Two-sided bounds on the three lowest Pᵉ levels of charges −2/3, −1/3, +1 with masses 1, 3, ∞

Particles 1, 2 and 3 have charges −2/3, −1/3, +1 and masses 1, 3, ∞, and move in continuous space. With ħ = 1,
H = p₁²/2 + p₂²/6 − 2/(3r₁) − 1/(3r₂) + 2/(9r₁₂),
where r₁ and r₂ are measured from particle 3.
The Pᵉ sector has L = 1 and even parity. It has no s orbitals, so its continuum starts at E∞ = −1/18, the 2p energy of the pair (1, 3). Enclose its lowest levels E₁ ≤ E₂ ≤ E₃, relative to the binding energies Bₖ = E∞ − Eₖ.

Bounds and the final ranges are rounded outwards (lower ends down, upper ends up). Gaps, shortfalls and percentages in the text come from the printed numbers, unless stated otherwise.

Dropping the repulsion. Removing the positive term 2/(9r₁₂) lowers every level and leaves the hydrogenic energies −2/(9n₁²) − 1/(6n₂²), of which those with both particles above 2p lie in the continuum. So E₁ ≥ −0.0972223 (2p2p), E₂ ≥ −0.0740741 (2p3p), E₃ ≥ −0.0663581 (3p2p) and E₄ ≥ −0.0659723 (2p4p). Particle 1's orbital is named first, and the two are coupled to L = 1. The radial functions begin 2p ∝ r₁ exp(−(1/3)r₁), 3p ∝ r₁(1 − (1/9)r₁) exp(−(2/9)r₁), 2p ∝ r₂ exp(−0.5r₂), 3p ∝ r₂(1 − (1/6)r₂) exp(−(1/3)r₂) and 4p ∝ r₂(1 − 0.25r₂ + 0.0125r₂²) exp(−0.25r₂).

Bazley's projection. Part of the repulsion can be put back: summed over the lowest j of these states, Cauchy–Schwarz gives 1/r₁₂ ≥ Σ |m⟩(D⁻¹)ₘₙ⟨n| with Dₘₙ = ⟨m|r₁₂|n⟩. For 2p2p, 2p3p, 3p2p and 2p4p,
D ≈ [9.18, −1.15, −2.31, −0.426; −1.15, 14.8, −0.181, −3.24; −2.31, −0.181, 19.6, −0.0792; −0.426, −3.24, −0.0792, 24.4],
(2/9)D⁻¹ ≈ [0.0253, 0.00216, 0.00300, 7.38e-4; 0.00216, 0.0157, 4.08e-4, 0.00212; 0.00300, 4.08e-4, 0.0117, 1.45e-4; 7.38e-4, 0.00212, 1.45e-4, 0.00940],
whose diagonal keeps 88%, 89%, 82% and 85% of their mean repulsions 0.0288, 0.0177, 0.0143 and 0.0111. Adding such a matrix, unrounded, to the j energies and diagonalizing gives the bounds below, for some of the j tried. States left out keep their energies, and are named in brackets where they set a bound.
j | up to | E₁ ≥ | E₂ ≥ | E₃ ≥ | E₄ ≥
1 | 2p2p | −0.0740741 (2p3p) | −0.0730083 | −0.0663581 (3p2p) | −0.0659723 (2p4p)
2 | 2p3p | −0.0730260 | −0.0663581 (3p2p) | −0.0659723 (2p4p) | −0.0622223 (2p5p)
3 | 3p2p | −0.0727687 | −0.0659723 (2p4p) | −0.0622223 (2p5p) | −0.0601852 (2p6p)
4 | 2p4p | −0.0727613 | −0.0622223 (2p5p) | −0.0601852 (2p6p) | −0.0597290
5 | 2p5p | −0.0727578 | −0.0601852 (2p6p) | −0.0597320 | −0.0589570 (2p7p)
8 | 2p8p | −0.0727541 | −0.0597320 | −0.0576132 (2p9p) | −0.0574138
9 | 2p9p | −0.0727536 | −0.0597319 | −0.0574138 | −0.0572223 (2p10p)
10 | 2p10p | −0.0727533 | −0.0597319 | −0.0574138 | −0.0569330 (2p11p)
11 | 2p11p | −0.0727530 | −0.0597318 | −0.0574138 | −0.0567130 (2p12p)
12 | 2p12p | −0.0727528 | −0.0597318 | −0.0574138 | −0.0566178
13 | 2p13p | −0.0727526 | −0.0597318 | −0.0574138 | −0.0566178

Temple and Lehmann. Take the bound on E₄, rounded down, as ρ = −0.056618. No level lies between E₃ and ρ, so (H − E₃)(H + 0.056618) ≥ 0. Any ψ with ⟨H⟩ < −0.056618 and variance σ² then gives E₃ ≥ ⟨H⟩ − σ²/(−0.056618 − ⟨H⟩). Temple's bound uses the third Rayleigh–Ritz function, and Lehmann's the function that maximizes the right-hand side, among
ψ = AP(Ω) exp(−0.333r₁ − 0.14r₂) + AP(Ω − 1) exp(−0.19r₁ − 0.5r₂) + AP(Ω − 2) exp(−0.38r₁ − 0.38r₂),
where wⱼ = xⱼ + iyⱼ, A = w₁z₂ − z₁w₂, and each P(n) is any polynomial of degree n in r₁, r₂, r₁₂ (absent for n < 0). For φ = A exp(−0.333r₁ − 0.14r₂), with θᵢ the angle at particle i,
Hφ/φ ≈ −0.058711 − 6.67e-4/r₁ − 0.24/r₂ + 2/(9r₁₂),
[H, r₁₂]φ/φ ≈ −8/(3r₁₂) + 0.333 cos θ₁ + 0.0467 cos θ₂,
so a factor 1 + (1/12)r₁₂ cancels φ's pole at r₁₂ = 0. The table gives the Ritz upper bound, that function's variance, the two lower bounds, and the gap from Lehmann to Ritz.
Ω | terms | Ritz | σ² | Temple | Lehmann | gap/B₃ | seconds
1 | 5 | −0.0550 | 6.66e-5 | – | – | – | 0.01
2 | 15 | −0.05725 | 1.51e-6 | −0.0597 | −0.0584 | 0.65 | 0.03
3 | 34 | −0.057314 | 1.85e-7 | −0.05758 | −0.057387 | 0.041 | 0.07
4 | 65 | −0.0573191 | 9.69e-9 | −0.057333 | −0.0573247 | 0.0032 | 0.2
5 | 111 | −0.05731929 | 9.61e-10 | −0.0573207 | −0.05731996 | 3.8e-4 | 0.5
6 | 175 | −0.057319297 | 1.61e-10 | −0.05731953 | −0.05731945 | 8.7e-5 | 1
7 | 260 | −0.057319297 | 4.70e-11 | −0.057319365 | −0.057319341 | 2.5e-5 | 4
Up to Ω = 1 the Ritz value exceeds −0.056618, so no lower bound is given. Interval arithmetic certifies −0.057319341 ≤ E₃ ≤ −0.057319297, and the upper bound gives the scale B₃ ≈ 0.001764.

A certificate of 10 terms:
ψ = (1 + 0.13r₁₂ + 0.015r₂² − 0.00015r₁r₂ − 0.0054r₂r₁₂ − 0.00071r₂³) A exp(−0.333r₁ − 0.14r₂) + (−3.3 − 0.12r₁₂) A exp(−0.19r₁ − 0.5r₂) + (−4.2 − 0.41r₁₂) A exp(−0.38r₁ − 0.38r₂)
has ⟨H⟩ ≈ −0.057312 and σ² ≈ 3.31e-7. Subtracting 3.31e-7/0.000694 gives E₃ ≥ −0.05779, which is 0.27 B₃ short of the upper bound. Refitting without each term in turn, with unrounded coefficients, multiplies the shortfall by 1.3, 2.5, 2.5, 1.0, 2.6, 4.7, 1.8, 1.3, 1.4, 1.5. With so few terms the bound is still weaker than Bazley's −0.0574138.

Lehmann's bound on E₃ at Ω = 5, with other proved values of ρ, each rounded down, and its shortfall from the upper bound −0.057319297:
level that ρ bounds, and how | ρ | E₃ ≥ | shortfall/B₃
E₄, Bazley, j = 9 | −0.0572223 | −0.05732426 | 0.0028
E₄, as above | −0.056618 | −0.05731996 | 3.8e-4
Lehmann's method can also skip a level. Bazley gives E₅ ≥ −0.056406, and if (H − E)(H + 0.056406) is negative on a two-dimensional space, then two levels lie in between, so E₃ > E. At Ω = 5 that gives E₃ ≥ −0.05731981, and cuts the shortfall from 3.8e-4 to 2.9e-4 B₃.

Level 2. The lower bound on E₃, rounded down, now serves as ρ = −0.05732, with
ψ = AP(Ω) exp(−0.333r₁ − 0.19r₂) + AP(Ω − 1) exp(−0.25r₁ − 0.5r₂) + AP(Ω − 2) exp(−0.5r₁ − 0.5r₂). Its first term has Hφ/φ ≈ −0.061461 − 6.67e-4/r₁ − 0.207/r₂ + 2/(9r₁₂).
Ω | terms | Ritz | σ² | Temple | Lehmann | gap/B₂ | seconds
1 | 5 | −0.05927 | 9.99e-6 | −0.0644 | −0.0629 | 0.95 | 0.02
2 | 15 | −0.059375 | 8.15e-7 | −0.05978 | −0.05962 | 0.064 | 0.04
3 | 34 | −0.0593831 | 1.01e-7 | −0.059433 | −0.059404 | 0.0055 | 0.1
4 | 65 | −0.0593835 | 4.78e-9 | −0.0593859 | −0.0593853 | 4.7e-4 | 0.2
5 | 111 | −0.059383528 | 6.17e-10 | −0.05938383 | −0.05938376 | 6.1e-5 | 0.6
6 | 175 | −0.059383529 | 9.20e-11 | −0.059383574 | −0.059383562 | 8.6e-6 | 2
7 | 260 | −0.0593835291 | 2.40e-11 | −0.059383541 | −0.0593835370 | 2.1e-6 | 4
So −0.0593835370 ≤ E₂ ≤ −0.0593835291, and the upper bound gives the scale B₂ ≈ 0.003828.

A certificate of 9 terms:
ψ = (1 − 0.23r₂ − 0.033r₁₂ + 0.0034r₁r₂ − 0.0034r₁r₁₂) A exp(−0.333r₁ − 0.19r₂) + (3.2 − 0.29r₁ + 0.25r₁₂ + 0.019r₁²) A exp(−0.25r₁ − 0.5r₂)
has ⟨H⟩ ≈ −0.059354 and σ² ≈ 7.93e-7. Subtracting 7.93e-7/0.002034 gives E₂ ≥ −0.05975, which is 0.096 B₂ short of the upper bound. Refitted without each term in turn, the shortfall grows by factors of 2.8, 25, 3.0, 2.4, 2.6, 2.4, 2.1, 5.0, 2.0. With so few terms the bound is still weaker than Bazley's −0.0597318.

Where the slack in E₂ is. By quadrature, each range of the larger distance holds these shares of the Ritz function's probability and variance:
max(r₁, r₂) | probability at Ω = 5 | σ² at Ω = 2 | σ² at Ω = 5
below 3 | < 0.1% | 14.4% | 12.5%
3 to 8 | 1.5% | 41.8% | 52.9%
8 to 20 | 48.9% | 34.8% | 29.4%
20 to 60 | 49.6% | 9.0% | 5.1%
above 60 | < 0.1% | < 0.1% | 0.1%

Level 1. The lower bound on E₂, rounded down, now serves as ρ = −0.0594, with
ψ = AP(Ω) exp(−0.333r₁ − 0.3r₂) + AP(Ω − 1) exp(−0.27r₁ − 0.5r₂) + AP(Ω − 1) exp(−0.56r₁ − 0.56r₂). Its first term has Hφ/φ ≈ −0.0704445 − 6.67e-4/r₁ − 2/(15r₂) + 2/(9r₁₂).
Ω | terms | Ritz | σ² | Temple | Lehmann | gap/B₁ | seconds
0 | 1 | −0.0675 | 1.46e-4 | −0.086 | −0.086 | 1.2 | 0.01
1 | 6 | −0.0711 | 2.694e-5 | −0.0735 | −0.0723 | 0.076 | 0.02
2 | 18 | −0.071407 | 1.22e-6 | −0.07151 | −0.071481 | 0.0047 | 0.05
3 | 40 | −0.0714112 | 7.21e-8 | −0.0714173 | −0.0714154 | 2.6e-4 | 0.09
4 | 75 | −0.071411348 | 5.02e-9 | −0.07141177 | −0.07141169 | 2.2e-5 | 0.3
5 | 126 | −0.071411356 | 7.97e-10 | −0.071411423 | −0.071411407 | 3.2e-6 | 0.5
6 | 196 | −0.0714113569 | 1.95e-10 | −0.071411374 | −0.071411369 | 7.6e-7 | 2
7 | 288 | −0.0714113571 | 5.32e-11 | −0.0714113616 | −0.0714113602 | 2.0e-7 | 4
So −0.0714113602 ≤ E₁ ≤ −0.0714113571, and the upper bound gives the scale B₁ ≈ 0.01586.

A certificate of 8 terms:
ψ = (r₂) A exp(−0.333r₁ − 0.3r₂) + (51 + 2.2r₁₂ − 0.22r₁r₂ + 0.21r₂r₁₂) A exp(−0.27r₁ − 0.5r₂) + (24 + 0.6r₂² + 1.1r₁r₁₂) A exp(−0.56r₁ − 0.56r₂)
has ⟨H⟩ ≈ −0.0713610 and σ² ≈ 1.517e-6. Subtracting 1.517e-6/0.011961 gives E₁ ≥ −0.071488, which is 0.0048 B₁ short of the upper bound. Refitted without each term in turn, the shortfall grows by factors of 3.5, 33, 7.9, 2.3, 2.3, 3.7, 2.5, 2.5.

Uncertified moments of three trial functions for E₁, where a cusp is the mean logarithmic slope of ψ/A at contact:
function | Ritz, Ω = 1 | Lehmann, Ω = 1 | Ritz, Ω = 7
⟨r₁⟩ | 8.916 | 8.522 | 9.267
⟨r₂⟩ | 5.933 | 8.644 | 5.816
⟨r₁₂⟩ | 11.28 | 13.02 | 11.54
⟨1/r₁₂⟩ | 0.1055 | 0.09130 | 0.1027
cusp in r₁ (Kato's value: −1/3) | −0.3087 | −0.3426 | −0.3333
cusp in r₂ (Kato's value: −0.5) | −0.4828 | −0.4908 | −0.4999
cusp in r₁₂ (Kato's value: 1/12) | 0.0280 | 0.0421 | 0.0829

Bazley's slack. At j = 13, with an eigenvector of about 0.977 2p2p − 0.16 3p2p − 0.14 2p3p − 0.028 2p4p + …, the bound E₁ ≥ −0.0727526 falls short of the best upper bound by 0.085 B₁. By the unrounded bounds, adding the single state 3p3p recovers 0.25% of the shortfall, 3d3d 8.3%, 3p4p 0.050%, 3d4d 0.99%, 4p3p 0.041% and 4d3d 1.5%. These gains needn't add, and these states together recover 13%.

What follows. Far out, particle 2 feels −1/(9r) and has reduced mass 3, so B = 0.0185185185…/ν² defines an effective quantum number ν. The last 3 columns show how far each lower bound falls short of the best upper one, divided by that level's scale.
k | Bₖ | ν | no repulsion | Bazley | Lehmann
1 | 0.0158558015 to 0.0158558047 | 1.080 to 1.081 | 1.6 | 0.085 | 2.0e-7
2 | 0.0038279735 to 0.0038279815 | 2.199 to 2.200 | 3.8 | 0.091 | 2.1e-6
3 | 0.001763741 to 0.001763786 | 3.240 to 3.241 | 5.1 | 0.054 | 2.5e-5